Handy–Bessis bounds for the potential 2/r⁶ + r + r² (three dimensions, ℓ = 0)

A particle in three dimensions has H = ½p² + V(r), with V = 2/r⁶ + r + r² and ħ = m = 1. Its angular momentum is ℓ = 0. Bound the lowest level of this sector, E₀.

Bounds, including derived ones, are rounded outwards (lower ones down, upper ones up). Widths come from the printed numbers.

The reduced radial function u obeys −0.5u″ + Uu = Eu, with U = V, and vanishes at the origin faster than any power. The lowest state has no node, so μₜ = ∫rᵗu dr are the moments of a positive measure. For a test function h, (H − E)h = R with
  R = −0.5h″ + (r² + r + 2r⁻⁶ − E)h.
At E = E₀, ∫Ru dr = 0. Taking h = rᵗ for any integer t gives
  μₜ₊₂ + μₜ₊₁ − Eμₜ − 0.5t(t − 1)μₜ₋₂ + 2μₜ₋₆ = 0
With μ₀ = 1, in terms of E, μ₁, μ₋₁, μ₂, μ₋₂, μ₃, μ₋₃ and μ₋₄,
  μ₋₆ = 0.5E − 0.5μ₁ − 0.5μ₂
  μ₋₇ = −0.5 − 0.5μ₁ + 0.5Eμ₋₁ + 0.5μ₋₃
  μ₋₅ = 0.5Eμ₁ − 0.5μ₂ − 0.5μ₃
  μ₋₈ = −0.5 − 0.5μ₋₁ + 0.5Eμ₋₂ + 1.5μ₋₄

Their Hankel matrix must be positive, also when weighted by r. Where that fails, some h has R > 0, which the integral above forbids at E₀. At E = 4.8,
  h = r³ − 6r² + 12r − 8.4 + 2r⁻¹
  h″ = 6r − 12 + 4r⁻³
  R = r⁵ − 5r⁴ + 1.2r³ + 32.4r² − 67r + 48.32 − 9.6r⁻¹ − 12r⁻⁴ + 24r⁻⁵ − 16.8r⁻⁶ + 4r⁻⁷
R is positive for r > 0, with minimum 0.079 at r ≈ 1.29. As h > 0 too, the local energy E + R/h exceeds E, and E₀ > 4.8 (Barta).
At E = 6.2,
  h = r⁴ − 10r³ + 38.6r² − 71r + 63.57 − 27.3r⁻¹ + 4.6r⁻²
  h″ = 12r² − 60r + 77.2 − 54.6r⁻³ + 27.6r⁻⁴
  R = r⁶ − 9r⁵ + 22.4r⁴ + 29.6r³ − 252.75r² + 506.47r − 455.434 + 173.86r⁻¹ − 26.52r⁻² + 7.3r⁻³ + 63.4r⁻⁴ − 142r⁻⁵ + 127.14r⁻⁶ − 54.6r⁻⁷ + 9.2r⁻⁸
R is positive for r > 0, with minimum 0.035 at r ≈ 2.06. Here h changes sign at r ≈ 0.687 and 2.57. Kept only where h < 0, so that hR < 0, the test function is a trial state of energy below E, so E₀ < 6.2.
The table has the best bounds found as more moments are used, each with an exactly checked h. Diagonalization guides the search for E. The interval's width is relative to the first excitation energy in this sector, E₁ − E₀ ≈ 3.77.

moments | matrix size | E₀ | width | seconds
r⁻⁵ to r³ | 5 | ≥ 3.3 | — | 0.02
r⁻⁶ to r⁴ | 6 | ≥ 3.3 | — | 0.03
r⁻⁷ to r⁵ | 7 | ≥ 5.0 | — | 0.03
r⁻⁸ to r⁶ | 8 | [5.0, 6.01] | 0.27 | 0.04
r⁻⁹ to r⁷ | 9 | [5.54, 6.01] | 0.12 | 0.05
r⁻¹¹ to r⁹ | 11 | [5.623, 5.669] | 0.012 | 0.08
r⁻¹³ to r¹¹ | 13 | [5.6495, 5.6533] | 0.0010 | 0.1
r⁻¹⁵ to r¹³ | 15 | [5.65228, 5.65274] | 1.2×10⁻⁴ | 0.2
r⁻¹⁷ to r¹⁵ | 17 | [5.652468, 5.652503] | 9.3×10⁻⁶ | 0.3
r⁻²¹ to r¹⁹ | 21 | [5.65247400, 5.65247429] | 7.7×10⁻⁸ | 0.6

With moments from r⁻¹¹ to r⁹: without the matrix weighted by r, only E₀ ≥ 4.6 is found.

Let E* be the lowest level for ℓ = 1. With test functions h,
  R = −0.5h″ + (r² + r + r⁻² + 2r⁻⁶ − E)h
  μₜ₊₂ + μₜ₊₁ − Eμₜ − 0.5(t + 1)(t − 2)μₜ₋₂ + 2μₜ₋₆ = 0
  μ₋₆ = 0.5E − 0.5μ₁ − 0.5μ₂ − 0.5μ₋₂
  μ₋₇ = −0.5 − 0.5μ₁ + 0.5Eμ₋₁
  μ₋₅ = 0.5Eμ₁ − 0.5μ₋₁ − 0.5μ₂ − 0.5μ₃
At E = 5.3,
  h = r³ − 6r² + 12r − 8.4 + 2r⁻¹
  h″ = 6r − 12 + 4r⁻³
  R = r⁵ − 5r⁴ + 0.7r³ + 35.4r² − 72r + 46.52 + 1.4r⁻¹ − 8.4r⁻² + 2r⁻³ − 12r⁻⁴ + 24r⁻⁵ − 16.8r⁻⁶ + 4r⁻⁷
R is positive for r > 0, with minimum 0.12 at r ≈ 1.39. Also h > 0, so E* > 5.3.
At E = 6.7,
  h = r⁴ − 11r³ + 45.7r² − 88.7r + 82.49 − 36.5r⁻¹ + 6.3r⁻²
  h″ = 12r² − 66r + 91.4 − 73r⁻³ + 37.8r⁻⁴
  R = r⁶ − 10r⁵ + 28r⁴ + 30.7r³ − 317.4r² + 662.28r − 582.883 + 162.15r⁻¹ + 42.28r⁻² − 22r⁻³ + 78.8r⁻⁴ − 177.4r⁻⁵ + 164.98r⁻⁶ − 73r⁻⁷ + 12.6r⁻⁸
R is positive for r > 0, with minimum 0.0083 at r ≈ 1.98. Here h changes sign at r ≈ 0.685 and 2.54, so E* < 6.7.
Moments from r⁻²¹ to r¹⁹ put E* in [6.17082411, 6.17082446], and E* − E₀ in [0.51834982, 0.51835046].